Raising a lower bound a few operators at a time: 8 electrons in 7 orbitals of the molecule C=NC(=C)CC with its C1–N–C3–C4 dihedral at 120°

The molecule C₅H₉N (SMILES C=NC(=C)CC, with its heavy atoms numbered from the left), turned about its N–C3 bond so that the dihedral C1–N–C3–C4 is 120° (from 51°). Bond lengths in Å: C1–N 1.25; C3–C4 1.33. We keep 8 electrons in 7 localized RHF/6-31G orbitals, and freeze the other 38. Filled in the mean field: 1 = σ(C1–N), 2 = sp(N), 3 = π(C1–N), 4 = π(C3–C4). Empty: 5 = π*(C1–N), 6 = π*(C3–C4), 7 = σ*(C1–N).

Let a_p and b_p remove an up and a down electron from orbital p, and E_pq = a_p†a_q + b_p†b_q. Then H = Σ h_pq E_pq + ½ Σ (pq|rs) (E_pq E_rs − δ_qr E_ps) is defined by these rounded integrals, with h_pq = h_qp and (pq|rs) = (qp|rs) = (rs|pq). Any others are set to zero. That can drop small repulsion integrals, apart from their mean field, which we add to h. With that and the rounding, this H is only a model of the active space. Energies are in millihartree.
h11 = −4439, h22 = −3676, h33 = −3372, h44 = −2238, h55 = −3065, h66 = −2054, h77 = −2909, h12 = −135, h14 = −22, h16 = 74, h17 = 416, h23 = −1, h24 = 60, h26 = −216, h27 = 87, h34 = 38, h35 = 499, h36 = −93, h45 = −70, h46 = −282, h56 = 67, h57 = −1, h67 = 61
(11|11) = 826, (11|22) = 532, (11|33) = 560, (11|44) = 229, (11|55) = 560, (11|66) = 257, (11|77) = 731, (22|22) = 729, (22|33) = 472, (22|44) = 250, (22|55) = 476, (22|66) = 284, (22|77) = 520, (33|33) = 494, (33|44) = 225, (33|55) = 502, (33|66) = 248, (33|77) = 534, (44|44) = 450, (44|55) = 221, (44|66) = 460, (44|77) = 222, (55|55) = 537, (55|66) = 244, (55|77) = 560, (66|66) = 498, (66|77) = 249, (77|77) = 704
(12|12) = 36, (13|13) = 67, (15|15) = 27, (17|17) = 162, (23|23) = 33, (25|25) = 35, (26|26) = 20, (27|27) = 31, (35|35) = 157, (37|37) = 29, (46|46) = 136, (57|57) = 43
(11|16) = −38, (11|17) = −60, (11|26) = 49, (11|27) = −36, (11|35) = −47, (11|36) = 30, (11|45) = 24, (11|46) = 49, (11|56) = −18, (22|12) = 43, (22|17) = −128, (22|26) = 79, (22|35) = −157, (22|36) = 22, (22|46) = 48, (22|56) = −24, (33|16) = −18, (33|17) = −36, (33|26) = 38, (33|27) = −16, (33|35) = −45, (33|36) = 23, (33|45) = 21, (33|46) = 44, (33|56) = −15, (44|17) = −24, (44|26) = −29, (44|35) = −39, (44|36) = −17, (44|45) = −21, (55|16) = −19, (55|17) = −22, (55|26) = 40, (55|27) = −17, (55|35) = −22, (55|36) = 24, (55|45) = 24, (55|46) = 42, (66|17) = −34, (66|26) = −28, (66|35) = −50, (66|36) = −17, (66|45) = −20, (66|46) = 23, (77|16) = −32, (77|17) = −41, (77|26) = 49, (77|27) = −28, (77|35) = −28, (77|36) = 28, (77|45) = 25, (77|46) = 46, (77|56) = −16
(12|17) = −18, (12|27) = −19, (12|35) = −18, (13|23) = 18, (13|25) = −24, (13|57) = 49, (15|37) = 27, (17|26) = −18, (17|35) = 122, (23|25) = −32, (24|46) = −20, (25|57) = −16, (26|35) = −20, (27|35) = −15, (35|56) = 15

E₀ is the lowest energy of this finite-basis H for 8 electrons with total spin 0. ⟨H⟩ is linear in the moments γ_pq = ⟨E_pq⟩ and Γ(pq|rs) = ⟨E_pq E_rs⟩ − δ_qr γ_ps, the spin-free one- and two-electron reduced density matrices (RDMs). As H is real, we can take the state to be real, with γ_pq = γ_qp and Γ(pq|rs) = Γ(rs|pq) = Γ(qp|sr). Minimizing ⟨H⟩ over all values of the moments that meet a chosen set of necessary conditions is a semidefinite program, and gives a lower bound (the variational 2-RDM method, or bootstrap).

Our operators are the excitations E_pq, the triplet excitations M_pq = √6 b_p†a_q, the singlet pairs S_pq = b_q a_p + b_p a_q, the triplet pairs T_pq = √6 a_q a_p, the hole pairs S† and T†, and c_p = √2 a_p and c†. The square roots only clear fractions. Averaging a state over all directions of its spin leaves γ and Γ unchanged, so we always do so, for trial states too. Then γ and Γ determine the averages of our operators' products. Normal ordering gives
⟨E_pq†E_rs⟩ = δ_pr γ_qs + Γ(qp|rs)
⟨T_pq†T_rs⟩ = Γ(pr|qs) − Γ(ps|qr)

The N-representability conditions that we impose are:
- Sum rules, two for the number of electrons and one for the total spin: Σ γ_pp = 8, Σ_r Γ(pq|rr) = 7γ_pq and Σ_r Γ(pr|rq) = −2γ_pq.
- Box bounds: 0 ≤ γ_pp ≤ 2, 0 ≤ Γ(pp|qq) ≤ 4, and any other γ is within ±1 and Γ within ±2.
- ⟨A†A⟩ ≥ 0 for each single operator A above.
- The square O†O has ⟨O†O⟩ ≥ 0 for every real combination O of the operators in a chosen basis, so that their moment matrix ⟨A†B⟩ is positive semidefinite. It has a block for each type of operator, and the constant 1 counts as type E. Complete blocks give the P (S, T), Q (S†, T†) and G (E, M) conditions.

This H is small enough to diagonalize, so we do that first. To make a trial state, we take the main kets of the exact lowest state, and optimize and round their amplitudes. This trial state, which we don't normalize, gives an upper bound. In its kets, pq creates the singlet pair a_p†b_q† + a_q†b_p†, and pp creates a_p†b_p†.
ψ = 500|11 22 33 44⟩ − 94|11 22 33 66⟩ − 91|11 22 44 55⟩ − 26|22 33 44 77⟩ + 17|11 22 55 66⟩ − 17|11 33 44 55⟩ − 15|17 22 35 44⟩ + 11|13 22 44 57⟩ + 8|22 44 55 77⟩ − 7|11 22 44 77⟩ + 7|11 24 33 66⟩ + 6|11 22 35 44⟩ + 6|11 26 35 44⟩ − 6|11 33 44 66⟩ − 6|11 33 44 77⟩ − 6|22 33 44 55⟩ − 5|11 22 33 56⟩ + 5|11 27 35 44⟩ + 5|22 33 66 77⟩ + 4|11 22 33 46⟩ + 4|11 22 33 67⟩ + 4|11 22 34 55⟩ + 4|11 22 34 66⟩ − 4|12 33 44 55⟩ + 3|11 22 33 45⟩ + 3|11 33 55 66⟩ + 3|17 22 35 66⟩ + 3|17 26 33 44⟩ − 2|11 22 35 66⟩ − 2|13 22 57 66⟩ − 2|14 22 33 66⟩ + 2|17 33 44 55⟩ − |11 27 35 66⟩ − |17 26 44 55⟩
Its energy is U ≈ −16237.883, and its correlation energy, counted from its first ket, is 87. The orbitals hold 1.99, 2.00, 1.93, 1.93, 0.08, 0.07 and 0.01 electrons, each rounded separately. By the gap we mean U minus the lower bound, and by a gain or loss a rise or fall of the lower bound. We also solve with complete blocks beforehand, and use that bound and E₀ to judge our progress and decide when to stop.

We start from 77 operators, and add 18 by a quick search that, after each solve, takes the candidate with the highest estimated gain per operator. That gives this basis:
Complete blocks: S, S†, T†
Block E: 1, E17, E26, E27, E33, E35, E44, E53, E55, E62, E66, E71
Block T: T17, T27, T37, T47, T57, T67
The bound is then −16265.21.

At each step we look for single operators or small groups that would rule out the current minimizer, and shortlist them, mainly by cheap estimates that use ψ. We try each candidate by solving again, and keep the one that raises the bound most per operator. Those that we show or work through are picked afterwards: the winner, and a sample that favours large gains and violations. Choices are made before rounding, and ties or very near ties are broken arbitrarily. Gains, losses and computed bounds follow from the rounded gaps, so a very small gain or loss shows as zero. Moments, matrix entries, weights and other diagnostics are each rounded from unrounded values, so they can disagree in the last digits, or show as zero when small. Numbers are computed in floating point unless they are called proved. Proved bounds are rounded outwards, and the windows between them come from the printed numbers, as do percentages. By the minimizer we mean the optimal moments, taken near their analytic centre if they aren't unique.

The dual solution is a certificate: it writes ⟨H⟩ as the bound plus nonnegative terms, such as weighted squares. A term's slack is its value in ψ, so the slacks add up to the gap and show where the bound, or ψ, falls short. In a tight certificate, an operator's square can therefore have a large weight only if the operator nearly annihilates ψ. A certificate's split into squares isn't unique, so squares that we quote in different places can come from different splits. If a square averages to −v at the minimizer, forcing it up to zero should raise the bound by about kv²/2, where k is its stiffness. A new operator often gains more than that, since it allows other squares too. One extra solve gives the stiffness of every square: 1/k = gᵀ(∇²Φ)⁻¹g, where g is the gradient of that average with respect to the independent moments, and Φ = −μ Σ log det is the interior-point solver's barrier, summed over the blocks and scalar inequalities, at the central path's point with μ = gap/200.

Step 1. The gap is 27.33. We try 29 candidates, and show 8.
The off-diagonal moments that lower the minimizer's energy most, relative to ψ, are Γ(17|17) = −0.21 (−0.10 in ψ; coefficient 162 in ⟨H⟩, counting every term with this moment), γ45 = 0.08 (0.01 in ψ; coefficient −140 in ⟨H⟩) and Γ(46|46) = −0.42 (−0.36 in ψ; coefficient 136 in ⟨H⟩).
add | lowest eigenvector of the enlarged matrix | eigenvalue −v | eigenvector's square in ψ | k | kv²/2 | gain
E22 | 0.7 E35 − 0.4 E22 + 0.4 E17 + 0.3 E33 + … | −0.019 | 0.0082 | 3800 | 0.69 | 3.77
E45 | 0.5 E66 − 0.5 E45 + 0.3 E44 − 0.3 E55 + … | −0.049 | 0.011 | 730 | 0.88 | 3.35
M44, M55 | 0.8 M44 + 0.6 M55 | −0.031 | 0.011 | 120 | 0.06 | 0.10
M46, M56, M64 | 0.8 M46 + 0.6 M56 − 0.2 M64 | −0.084 | 0.079 | 130 | 0.46 | 1.00
T13 | 0.9 T57 + 0.4 T37 + 0.3 T47 − 0.025 T13 + … | −0.0034 | 0.0091 | 14000 | 0.08 | 0.24
T15 | 0.8 T37 + 0.3 T67 + 0.3 T15 + 0.3 T57 + … | −0.028 | 0.0092 | 300 | 0.12 | 1.06
T35 | 0.7 T57 + 0.6 T35 + 0.2 T47 + 0.2 T67 + … | −0.18 | 0.012 | 4.3 | 0.07 | 0.18
T36 | 0.7 T57 − 0.6 T36 + 0.3 T47 + 0.2 T67 + … | −0.21 | 0.091 | 0.90 | 0.02 | 0.07
We keep E22, which counts the electrons in sp(N). The new certificate has E22 in the square of E17 + 0.97 E35 − 0.54 E22 + 0.31 E53 + 2.81 + …, with weight 116, and its cross terms with E22 supply −159 of the coefficient −314 of Γ(22|35) in ⟨H⟩.

Step 2. The gap is 23.56. We try 30 candidates, and show 10.
Slack in each block or other part of the certificate, leaving out any that rounds to zero: single operators 0.6, E 4.3, S 5.2, S† 5.8, T 2.3, T† 5.4.
Terms with most slack, taking at most one from each block: the square of E17 + 0.63 E35 − 0.25 E22 + 0.4 + … with weight 292 has 3.1; the square of S11† + 0.82 S22† + 0.38 S33† + 0.29 S12† + … with weight 52 has 1.7; the square of T37† + 0.94 T15† − 0.66 T14† − 0.57 T46† + … with weight 11 has 1.4.
The minimizer has Γ(35|57) = −0.098 (0.00 in ψ; coefficient 0 in ⟨H⟩), γ33 = 1.91, γ55 = 0.114, Γ(35|35) = −0.38, Γ(35|53) = −0.018, Γ(35|75) = 0.00 and Γ(57|75) = 0.01. For O = E35 + 0.6 E75 + 0.2 E53,
⟨O†O⟩ = [γ55 + Γ(35|53)] + 0.36[γ55 + Γ(57|75)] + 0.04[γ33 + Γ(35|53)] + 1.2Γ(35|57) + 0.4Γ(35|35) + 0.24Γ(35|75) = 0.096 + 0.045 + 0.076 − 0.118 − 0.152 + 0.000 = −0.053, against 0.045 in ψ.
Adding E75 would give the enlarged matrix the lowest eigenvalue −0.053, whose eigenvector's square has stiffness 22, which suggests a gain of 0.03. It gains 0.07. The new minimizer satisfies this square mainly by moving Γ(35|57) from −0.098 to −0.004.
Other candidates:
add | eigenvector | −v | in ψ | k | kv²/2 | gain
E14 | 0.7 E14 + 0.6 E35 − 0.3 E27 − 0.2 E22 + … | −0.011 | 0.012 | 590 | 0.04 | 0.09
E36 | 0.5 E17 − 0.4 E35 + 0.4 E36 + 0.4 E27 + … | −0.014 | 0.0052 | 1200 | 0.12 | 1.17
E36, E74, E75 | 0.8 E35 + 0.5 E75 + 0.3 E36 − 0.2 E74 + … | −0.13 | 0.091 | 8.5 | 0.07 | 1.30
E45 | 0.5 E66 − 0.5 E45 + 0.4 E44 − 0.3 E55 + … | −0.034 | 0.0081 | 1200 | 0.69 | 3.01
M11, M77 | 0.7 M77 + 0.7 M11 | −0.018 | 0.0065 | 1500 | 0.24 | 0.41
M35, M44, M53 | 0.7 M35 + 0.7 M44 − 0.1 M53 | −0.046 | 0.0030 | 200 | 0.21 | 0.27
T23 | 0.9 T57 + 0.4 T47 + 0.1 T67 + 0.04 T23 + … | −0.010 | 0.020 | 3500 | 0.18 | 0.36
T35 | 0.7 T35 + 0.6 T57 + 0.4 T67 + 0.1 T37 + … | −0.19 | 0.009 | 4.2 | 0.08 | 0.09
T36 | 0.7 T67 − 0.7 T36 + 0.3 T37 + 0.2 T57 + … | −0.16 | 0.095 | 2.6 | 0.03 | 0.07
We keep E45, which moves an electron from π*(C1–N) to π(C3–C4). Since E45 puts an electron into the nearly full π(C3–C4), it nearly annihilates ψ, and its square averages to only 0.0030 there. The new certificate has E45 in the square of E66 + 0.94 E44 − 0.24 E45 − 3.17 + …, with weight 155.

Step 3. The gap is 20.55. We try 30 candidates, and show 7.
The minimizer has Γ(37|76) = 0.026 (0.000 in ψ; coefficient 0 in ⟨H⟩) and Γ(36|77) = −0.026 (0.000 in ψ; coefficient 56 in ⟨H⟩). For A = T37, B = T67 and C = T15,
⟨A†A⟩ = Γ(33|77) − Γ(37|73) = 0.051
⟨A†B⟩ = Γ(36|77) − Γ(37|76) = −0.052, ⟨B†B⟩ = Γ(66|77) − Γ(67|76) = 0.060
⟨A†C⟩ = Γ(13|57) − Γ(17|53) = −0.104, ⟨B†C⟩ = Γ(16|57) − Γ(17|56) = 0.014, ⟨C†C⟩ = Γ(11|55) − Γ(15|51) = 0.31
So O = A + 0.7B + 0.3C has ⟨O†O⟩ = −0.021, against 0.011 in ψ.
Adding T15 would give eigenvalue −0.015 and stiffness 470, so we expect 0.05. It gains 0.15.
Other candidates:
add | eigenvector | −v | in ψ | k | kv²/2 | gain
E36 | 0.7 E17 + 0.4 E36 − 0.3 E35 − 0.3 E44 + … | −0.012 | 0.0044 | 1300 | 0.09 | 1.35
E65 | 0.7 E35 + 0.6 E65 + 0.2 E45 + 0.2 E27 + … | −0.021 | 0.036 | 130 | 0.03 | 0.40
E67 | 0.8 E67 − 0.4 E45 − 0.3 E33 − 0.2 E35 + … | −0.084 | 0.016 | 1.8 | 0.01 | 0.90
E72 | 0.8 E35 − 0.5 E27 + 0.2 E53 − 0.08 E72 + … | −0.011 | 0.012 | 8800 | 0.53 | 1.02
M11, M77 | 0.7 M77 + 0.7 M11 | −0.019 | 0.0066 | 1800 | 0.32 | 0.49
T16 | 0.8 T57 + 0.5 T16 + 0.3 T17 − 0.2 T47 + … | −0.13 | 0.061 | 10 | 0.08 | 1.37
We keep T16, which takes a triplet pair from σ(C1–N) and π*(C3–C4). The new certificate has T16 in the square of T17 − 0.45 T27 + 0.15 T16 − 0.09 T67 + …, with weight 92.

Step 4. The gap is 19.18. We try 31 candidates, and show 9.
Off the diagonal, the energy is lowered most by Γ(17|17) = −0.18 (−0.10 in ψ; coefficient 162 in ⟨H⟩), Γ(46|46) = −0.41 (−0.36 in ψ; coefficient 136 in ⟨H⟩), γ35 = 0.014 (0.019 in ψ; coefficient 998 in ⟨H⟩) and Γ(35|35) = −0.376 (−0.349 in ψ; coefficient 157 in ⟨H⟩).
The minimizer has Γ(15|51) = −0.109 (−0.075 in ψ; coefficient 27 in ⟨H⟩). For A = E15, B = E66 and C = E55,
⟨A†A⟩ = γ55 + Γ(15|51) = 0
⟨A†B⟩ = Γ(15|66) = −0.0174, ⟨B†B⟩ = γ66 + Γ(66|66) = 0.183
⟨A†C⟩ = Γ(15|55) = 0.000, ⟨B†C⟩ = Γ(55|66) = 0.120, ⟨C†C⟩ = γ55 + Γ(55|55) = 0.20
So O = A + 0.2B − 0.1C has ⟨O†O⟩ = −0.0024, against 0.0078 in ψ.
Adding E15 would give eigenvalue −0.0080 and stiffness 1100, so we expect 0.04. It gains 0.13.
Other candidates:
add | eigenvector | −v | in ψ | k | kv²/2 | gain
E21 | 0.7 E35 − 0.3 E21 + 0.3 E26 − 0.3 E27 + … | −0.0027 | 0.0042 | 5800 | 0.02 | 0.09
E36 | 0.6 E35 − 0.4 E17 + 0.3 E44 − 0.3 E36 + … | −0.0072 | 0.0045 | 3100 | 0.08 | 1.03
E56 | 0.7 E56 + 0.7 E27 + 0.1 E26 − 0.1 E33 + … | −0.068 | 0.034 | 18 | 0.04 | 0.37
E57 | 0.7 E26 + 0.6 E57 + 0.1 E33 − 0.1 E44 + … | −0.041 | 0.0084 | 4.1 | <0.01 | 0.05
E67 | 0.8 E67 − 0.6 E45 − 0.2 E35 − 0.1 E33 + … | −0.23 | 0.015 | 0.85 | 0.02 | 0.34
E72 | 0.8 E35 − 0.5 E27 + 0.2 E53 − 0.07 E72 + … | −0.010 | 0.011 | 10000 | 0.50 | 0.87
M11, M77 | 0.7 M77 + 0.7 M11 | −0.019 | 0.0066 | 1800 | 0.32 | 0.50
T23 | T57 + 0.2 T27 + 0.2 T47 + 0.04 T23 + … | −0.010 | 0.016 | 1500 | 0.08 | 0.16
We keep E36, which moves an electron from π*(C3–C4) to π(C1–N). Since E36 takes an electron from the nearly empty π*(C3–C4), it nearly annihilates ψ, and its square averages to only 0.0029 there. The new certificate has E36 in the square of E66 + E44 − 0.25 E36 − 3.5 + …, with weight 111.

Step 5. The gap is 18.15. We try 32 candidates, and show 8.
The minimizer has Γ(27|35) = 0.13 (0.04 in ψ; coefficient −30 in ⟨H⟩) and Γ(27|75) = 0.009 (0.000 in ψ; coefficient 0 in ⟨H⟩). For A = T57, B = T27 and C = T23,
⟨A†A⟩ = Γ(55|77) − Γ(57|75) = 0.0105
⟨A†B⟩ = Γ(25|77) − Γ(27|75) = −0.017, ⟨B†B⟩ = Γ(22|77) − Γ(27|72) = 0.036
⟨A†C⟩ = Γ(25|37) − Γ(27|35) = −0.23, ⟨B†C⟩ = Γ(22|37) − Γ(23|72) = −0.02, ⟨C†C⟩ = Γ(22|33) − Γ(23|32) = 5.70
So O = A + 0.4B + 0.04C has ⟨O†O⟩ = −0.0073, against 0.019 in ψ.
Adding T23 would give eigenvalue −0.0092 and stiffness 1500, so we expect 0.06. It gains 0.13.
Other candidates:
add | eigenvector | −v | in ψ | k | kv²/2 | gain
E42 | 0.8 E35 − 0.3 E42 − 0.3 E17 + 0.3 + … | −0.0040 | 0.0077 | 3100 | 0.02 | 0.50
E43 | 0.7 E43 − 0.4 E27 + 0.3 E66 + 0.3 E44 + … | −0.026 | 0.033 | 360 | 0.12 | 0.74
E46 | 0.5 E35 + 0.4 E46 + 0.4 E17 − 0.3 E26 + … | −0.020 | 0.021 | 140 | 0.03 | 0.17
E65 | 0.7 E65 − 0.4 E27 + 0.4 E35 + 0.3 E17 + … | −0.047 | 0.040 | 36 | 0.04 | 0.46
E67 | 0.7 E67 − 0.6 E45 − 0.2 E35 − 0.09 E33 + … | −0.27 | 0.015 | 0.82 | 0.03 | 0.29
E72 | 0.8 E35 − 0.5 E27 + 0.2 E53 − 0.07 E72 + … | −0.010 | 0.010 | 11000 | 0.55 | 0.91
M11, M77 | 0.7 M77 + 0.7 M11 | −0.023 | 0.0067 | 1900 | 0.50 | 0.74
We keep E72, which moves an electron from sp(N) to σ*(C1–N).

Step 6. The gap is 17.24. We try 31 candidates, and show 6.
Slack by part: single operators 0.8, E 2.9, S 3.5, S† 4.8, T 1.3, T† 3.9.
Terms with most slack: the square of E17 + 0.62 E35 − 0.28 E22 + 0.8 + … with weight 325 has 1.8; the square of S11† + 0.7 S22† + 0.35 S12† − 0.35 S17† + … with weight 65 has 1.2; the square of T46† − 0.92 T15† + 0.52 T45† − 0.44 T37† + … with weight 20 has 1.2.
The minimizer has Γ(26|75) = −0.056 (0.00 in ψ; coefficient 0 in ⟨H⟩), γ66 = 0.089, γ77 = 0.021, Γ(26|62) = −0.066 and Γ(57|75) = 0.006. For O = E26 + E57,
⟨O†O⟩ = [γ66 + Γ(26|62)] + [γ77 + Γ(57|75)] + 2Γ(26|75) = 0.023 + 0.027 − 0.112 = −0.062, against 0.019 in ψ.
Adding E57 would give eigenvalue −0.046 and stiffness 4.3, so we expect less than 0.01. It gains 0.08.
Other candidates:
add | eigenvector | −v | in ψ | k | kv²/2 | gain
E25 | 0.6 E25 − 0.5 E35 − 0.4 E26 − 0.3 E17 + … | −0.010 | 0.0034 | 980 | 0.05 | 0.18
E43 | 0.7 E43 − 0.4 E27 + 0.3 E66 + 0.3 E44 + … | −0.025 | 0.032 | 360 | 0.11 | 0.78
M11, M77 | 0.8 M77 + 0.7 M11 | −0.024 | 0.0067 | 2000 | 0.58 | 0.87
T45 | 0.6 T45 + 0.6 T57 + 0.5 T67 + 0.08 T37 + … | −0.18 | 0.094 | 0.94 | 0.02 | 0.05
T56 | 0.7 T47 − 0.7 T56 + 0.1 T37 + 0.1 T27 + … | −0.47 | 0.028 | 0.18 | 0.02 | 0.04
We keep E43, which moves an electron from π(C1–N) to π(C3–C4).

Step 7. The gap is 16.46. We try 48 candidates, and show 7.
Gains from some candidates: E42 → 0.47; E46 → 0.29; E65 → 0.32; M11 and M77 → 0.74; M17 and M71 → 0.51; T25 → 0.12; T45 → 0.04.
A larger group can help where its members can't. So when progress is slow, we may also add many of a block's operators at once, and repeatedly drop those that the certificate needs least. Of the groups along the way that are small enough for one step (never over 14) and keep over 15% of the gain that the pruning starts with, we take the one that gains most per operator. Blocks that are hardly violated or lack fewer than four operators are left out. A dash means that the operators added gain too little to be worth pruning, or that pruning left no such group.
block | lowest eigenvalue if complete | missing operators | gain from all | group left by pruning | its gain | per operator
E | −0.21 | 33 | 7.61 | E11, E15, E37, E46, E56, E64, E73, E77 | 3.36 | 0.42
M | −0.25 | 49 | 6.49 | M17, M53, M71 | 1.49 | 0.50
T | −0.37 | 14 | 0.95 | – | – | –
We keep M17, M53 and M71.

Step 8. The gap is 14.97. We try 29 candidates, and show 7.
Gains from some candidates: E37 → 0.12; E42 → 0.51; E47 and E65 → 0.25; M25 → 0.08; T25 → 0.13; T36 → 0.05; T45 → 0.04.
We again try pruning whole blocks.
block | lowest eigenvalue if complete | missing operators | gain from all | group left by pruning | its gain | per operator
E | −0.21 | 33 | 7.58 | E11, E15, E31, E37, E46, E56, E57, E64, E65, E73, E77 | 3.97 | 0.36
M | −0.23 | 46 | 5.00 | M23, M26, M27, M35, M45, M46, M55, M64, M65, M66, M77 | 2.20 | 0.20
T | −0.34 | 14 | 0.75 | – | – | –
We keep E42, which moves an electron from sp(N) to π(C3–C4).

Step 9. The gap is 14.46. We try 33 candidates, and show 9.
(a) The minimizer has Γ(37|65) = −0.074 (0.00 in ψ; coefficient 0 in ⟨H⟩), Γ(56|65) = −0.06 (0.00 in ψ; coefficient 0 in ⟨H⟩), γ66 = 0.09, γ77 = 0.02 and Γ(37|73) = −0.02. For O = E37 + 0.9 E56,
⟨O†O⟩ = [γ77 + Γ(37|73)] + 0.81[γ66 + Γ(56|65)] + 1.8Γ(37|65) = 0.000 + 0.024 − 0.133 = −0.109, against 0.056 in ψ.
Adding E37 and E56 would give eigenvalue −0.090 and stiffness 3.6, so we expect 0.01. They gain 0.37, and separately they gain 0.10 and 0.24.
(b) The minimizer has Γ(16|53) = 0.014 (0.000 in ψ; coefficient 0 in ⟨H⟩) and Γ(16|35) = 0.04 (0.00 in ψ; coefficient 0 in ⟨H⟩). For A = E35, B = E16, C = E53 and D = E71,
⟨A†A⟩ = γ55 + Γ(35|53) = 0.094
⟨A†B⟩ = Γ(16|53) = 0.0139, ⟨B†B⟩ = γ66 + Γ(16|61) = 0.015
⟨A†C⟩ = Γ(35|35) = −0.371, ⟨B†C⟩ = Γ(16|35) = 0.043, ⟨C†C⟩ = γ33 + Γ(35|53) = 1.91
⟨A†D⟩ = Γ(17|35) = −0.173, ⟨B†D⟩ = Γ(16|17) = 0.002, ⟨C†D⟩ = Γ(17|53) = 0.05, ⟨D†D⟩ = γ11 + Γ(17|71) = 1.98
So O = A − 0.9B + 0.2C + 0.1D has ⟨O†O⟩ = −0.020, against 0.0073 in ψ.
Adding E16 would give eigenvalue −0.023 and stiffness 250, so we expect 0.07. It gains 0.38.
(c) The minimizer has Γ(45|76) = 0.15 (0.00 in ψ; coefficient 0 in ⟨H⟩), γ55 = 0.10, Γ(45|54) = −0.03 and Γ(67|76) = −0.02. For O = E67 − 0.8 E45,
⟨O†O⟩ = [γ77 + Γ(67|76)] + 0.64[γ55 + Γ(45|54)] − 1.6Γ(45|76) = 0.00 + 0.04 − 0.24 = −0.20, against 0.016 in ψ.
Adding E67 would give eigenvalue −0.15 and stiffness 1.0, so we expect 0.01. It gains 0.27.
Gains from other candidates: E12 → 0.37; E21 → 0.26; E54 → 0.09; M25 → 0.07; T25 → 0.10; T56 → 0.02.
We keep E16, which moves an electron from π*(C3–C4) to σ(C1–N).

Step 10. The gap is 14.08. We try 37 candidates, and show 7.
Off the diagonal, the energy is lowered most by Γ(17|17) = −0.138 (−0.105 in ψ; coefficient 162 in ⟨H⟩), γ35 = 0.014 (0.019 in ψ; coefficient 998 in ⟨H⟩), γ46 = 0.020 (0.012 in ψ; coefficient −564 in ⟨H⟩) and Γ(46|46) = −0.394 (−0.362 in ψ; coefficient 136 in ⟨H⟩).
add | eigenvector | −v | in ψ | k | kv²/2 | gain
E12 | 0.7 E35 − 0.5 E12 + 0.2 E33 + 0.2 E55 + … | −0.0059 | 0.0065 | 4600 | 0.08 | 0.35
E34 | 0.6 E17 + 0.5 E34 − 0.3 E36 + 0.2 E26 + … | −0.014 | 0.021 | 360 | 0.04 | 0.09
M35, M47, M67 | 0.6 M35 + 0.5 M47 − 0.5 M67 − 0.3 M17 + … | −0.065 | 0.010 | 28 | 0.06 | 0.19
M44, M55 | 0.8 M44 + 0.5 M55 + 0.2 M17 + … | −0.032 | 0.0089 | 260 | 0.13 | 0.13
T25 | 0.9 T57 + 0.3 T37 − 0.2 T25 + 0.2 T67 + … | −0.0086 | 0.016 | 730 | 0.03 | 0.07
T36 | 0.8 T57 − 0.6 T36 − 0.1 T47 − 0.08 T37 + … | −0.16 | 0.083 | 0.65 | 0.01 | 0.01
T56 | 0.6 T56 − 0.5 T37 − 0.4 T47 − 0.4 T67 + … | −0.12 | 0.020 | 0.53 | <0.01 | 0.03
We keep E12, which moves an electron from sp(N) to σ(C1–N).

Step 11. The gap is 13.73. We try 39 candidates, and show 7.
Gains from some candidates: E46 → 0.23; E65 → 0.20; E67 → 0.20; E76 → 0.05; M33, M66 and M77 → 0.30; T36 → 0.01; T56 → 0.06.
We again try pruning whole blocks.
block | lowest eigenvalue if complete | missing operators | gain from all | group left by pruning | its gain | per operator
E | −0.18 | 30 | 6.34 | E11, E15, E31, E37, E46, E56, E57, E64, E67, E73, E77 | 3.41 | 0.31
M | −0.17 | 46 | 4.30 | M27, M35, M55, M65, M66, M77 | 1.15 | 0.19
T | −0.25 | 14 | 0.56 | T15, T25, T26, T45 | 0.23 | 0.058
We keep E11, E15, E31, E37, E46, E56, E57, E64, E67, E73 and E77.

Step 12. The gap is 10.32. We try 30 candidates, and show 7.
Terms with most slack: the square of E17 + 0.95 E35 + 0.31 E77 − 1.55 + … with weight 214 has 1.0; the square of S22† + 0.45 S11† + 0.29 S33† + 0.18 S12† + … with weight 75 has 0.8.
Off the diagonal, the energy is lowered most by Γ(17|17) = −0.129 (−0.105 in ψ; coefficient 162 in ⟨H⟩), γ46 = 0.019 (0.012 in ψ; coefficient −564 in ⟨H⟩) and γ35 = 0.0157 (0.0191 in ψ; coefficient 998 in ⟨H⟩).
add | eigenvector | −v | in ψ | k | kv²/2 | gain
E34 | 0.6 E34 + 0.5 E56 + 0.4 E37 − 0.3 E57 + … | −0.038 | 0.044 | 110 | 0.08 | 0.21
E47 | 0.8 E47 + 0.4 E35 − 0.2 E15 − 0.1 E57 + … | −0.019 | 0.0090 | 180 | 0.03 | 0.15
E54 | 0.6 E37 + 0.5 E17 − 0.3 E26 + 0.04 E54 + … | −0.0034 | 0.0054 | 2200 | 0.01 | 0.06
E65 | 0.6 E65 + 0.5 E43 − 0.3 E17 + 0.3 E35 + … | −0.026 | 0.048 | 170 | 0.06 | 0.34
M27 | 0.9 M17 + 0.3 M27 − 0.06 M71 − 0.04 M53 | −0.0021 | 0.0034 | 9100 | 0.02 | 0.07
M27, M55, M66 | 0.6 M66 − 0.6 M27 − 0.5 M55 − 0.2 M17 + … | −0.048 | 0.0077 | 150 | 0.17 | 0.24
T45 | 0.8 T57 − 0.4 T45 + 0.4 T37 − 0.1 T17 + … | −0.019 | 0.050 | 27 | <0.01 | 0.02
We keep E65, which moves an electron from π*(C1–N) to π*(C3–C4).

With 24 operators added, the bound is −16247.86 and the gap is 9.98. We stop here to keep the program small.

To judge what completing one block would gain, we can add up kv²/2 over the negative eigenvectors that it would have at the last minimizer:
block | lowest eigenvalue | Σ kv²/2 | gain
E | −0.032 | 0.80 | 2.59
M | −0.082 | 1.3 | 3.49
T | −0.026 | 0.02 | 0.22
Completing every block, which gives all of P, Q and G, would leave a gap of 4.58. Adding the T1 and T2 conditions as well, ⟨O†O + OO†⟩ ≥ 0 for every cubic O, would leave 0.710.

Call an orbital full if it holds over 1.5 electrons in ψ, empty if under 0.5, and otherwise half-full. This is what the bound loses when a whole class of operators is taken out of the basis, leaving aside the constant and any linear operators:
block | takes electrons from | puts them into | operators | loss
E | full | full | 8 | 25.6
E | empty | full | 10 | 159.0
E | full | empty | 6 | 134.4
E | empty | empty | 7 | 21.2
M | empty | full | 1 | 1.40
M | full | empty | 2 | 1.40
S | full, full | – | 10 | 6.48
S | empty, full | – | 12 | 8.69
S | empty, empty | – | 6 | 72.5
S† | – | full, full | 10 | 181.8
S† | – | empty, full | 12 | 33.9
S† | – | empty, empty | 6 | 13.49
T | empty, full | – | 5 | 0.65
T | empty, empty | – | 2 | 0.01
T† | – | full, full | 6 | 103.4
T† | – | empty, full | 12 | 108.2
T† | – | empty, empty | 3 | 0.30

A cheaper search takes the candidate with the highest score per operator at each step, without trying the others. Let −v be the lowest eigenvalue that the candidate's block would have at the minimizer, and s the average in ψ of that eigenvector's square. To offset the factors √6, we divide the violations in blocks M, T and T† by 3 before comparing them. From the same start, each score picks up to 23 operators, and stops sooner if it finds no candidate that fits. These are its picks, and the gap after each:
By the violation v: E47 → 26.98; E65 → 26.69; E56 → 26.46; E67 → 24.86; E34 → 23.02; E45 → 20.98; E43 → 20.16; E46 and E64 → 18.08; E25 → 17.91; E36 → 16.94; E37 → 16.83; E15 → 16.23; E16 → 15.87; E22 → 13.42; E52 → 13.05; E57 → 12.72; E23 → 12.51; E32 → 12.27; E31 → 11.97; E14 → 11.91; E73 → 11.30; E72 → 10.57.
By the relative violation v/(v + s): T35 → 27.15; E67 → 25.71; E45 → 22.79; T46 → 22.70; E56 → 22.32; T15 → 21.61; E47 → 21.19; E25 → 21.08; E43 → 19.97; E36 → 19.07; E24 → 18.43; E37 → 18.08; E15 → 17.21; E23 → 16.90; E16 → 16.76; E65 → 16.55; E14 → 16.24; E52 → 15.86; E22 → 13.97; E32 → 13.78; E73 → 13.24; E13 → 13.11; E75 → 12.90.
By their product v²/(v + s): E37 → 27.19; E56 → 26.97; E45 and E67 → 21.78; E47 → 20.88; E46 and E64 → 18.90; E25 → 18.75; E36 → 17.75; E65 → 17.53; E13 → 17.42; E15 → 16.78; E16 → 16.45; E34 → 16.18; E75 → 16.12; E31 and E57 → 15.08; E52 → 14.59; E77 → 13.16; E23 → 12.90; E43 → 12.54; E32 → 12.20; E11 → 11.61.
By the estimate kv²/2, capped at gap × v/(v + s): E45 → 23.98; E72 → 22.78; E22 → 19.53; M11 and M77 → 18.88; M76 → 18.50; M55 → 17.78; E56 → 17.46; T16 → 16.57; E46 → 16.19; E64 → 15.03; E36 → 13.46; M33 → 13.03; E34 → 12.92; E37 → 12.76; E14 → 12.65; E21 → 12.39; E15 → 11.59; E16 → 11.25; E77 → 11.00; M44 → 10.94; M27 → 10.73; T46 → 10.56.
The search above, which also added many operators at once and pruned them, left 10.32 after 23 operators.

The sum-of-squares certificate for the conditions that we chose, rounded to rational numbers and verified in exact arithmetic, proves E₀ ≥ −16247.87. These are some of its main squares:
weight | operator | slack
590 | E17 + 0.23 E35 + 0.14 E55 − 0.72 + … | 0.6
193 | E35 + 0.23 E77 + 0.2 E11 − 1.02 + … | 0.7
85 | S66 − 0.24 S46 + 0.2 S44 − 0.1 S26 + … | 0.2
83 | E46 − 0.34 E26 + 0.25 E66 + 0.19 E44 + … | 0.2
77 | E66 + 0.97 E44 − 0.81 E77 − 0.66 E11 + … | 0.4
33 | S55 + 0.3 S77 − 0.26 S27 + 0.2 S33 + … | 0.3
The sum E11 + E77 counts the electrons in σ(C1–N) and σ*(C1–N) together, and that number fluctuates much less than its parts: its variance is 0.0024 in ψ, against 0.021 for E77 alone.
To see why S66 and S44 go together, note that S66|11 22 33 66⟩ = S44|11 22 33 44⟩. These kets have amplitudes −94 and 500 in ψ, so they cancel in S66 + 0.19 S44. Its square averages to 0.0028 in ψ, against 0.14 for S66 alone.
The sum E44 + E66 counts the electrons in π(C3–C4) and π*(C3–C4) together, and that number fluctuates much less than its parts: its variance is 0.0022 in ψ, against 0.13 for E66 alone.

With the trial state, we have proved −16247.87 ≤ E₀ ≤ −16237.88, a window of 9.99, or 11% of ψ's correlation energy. Our earlier diagonalization gave E₀ ≈ −16238.50, so the lower bound is off by 9.37 and the upper by 0.62.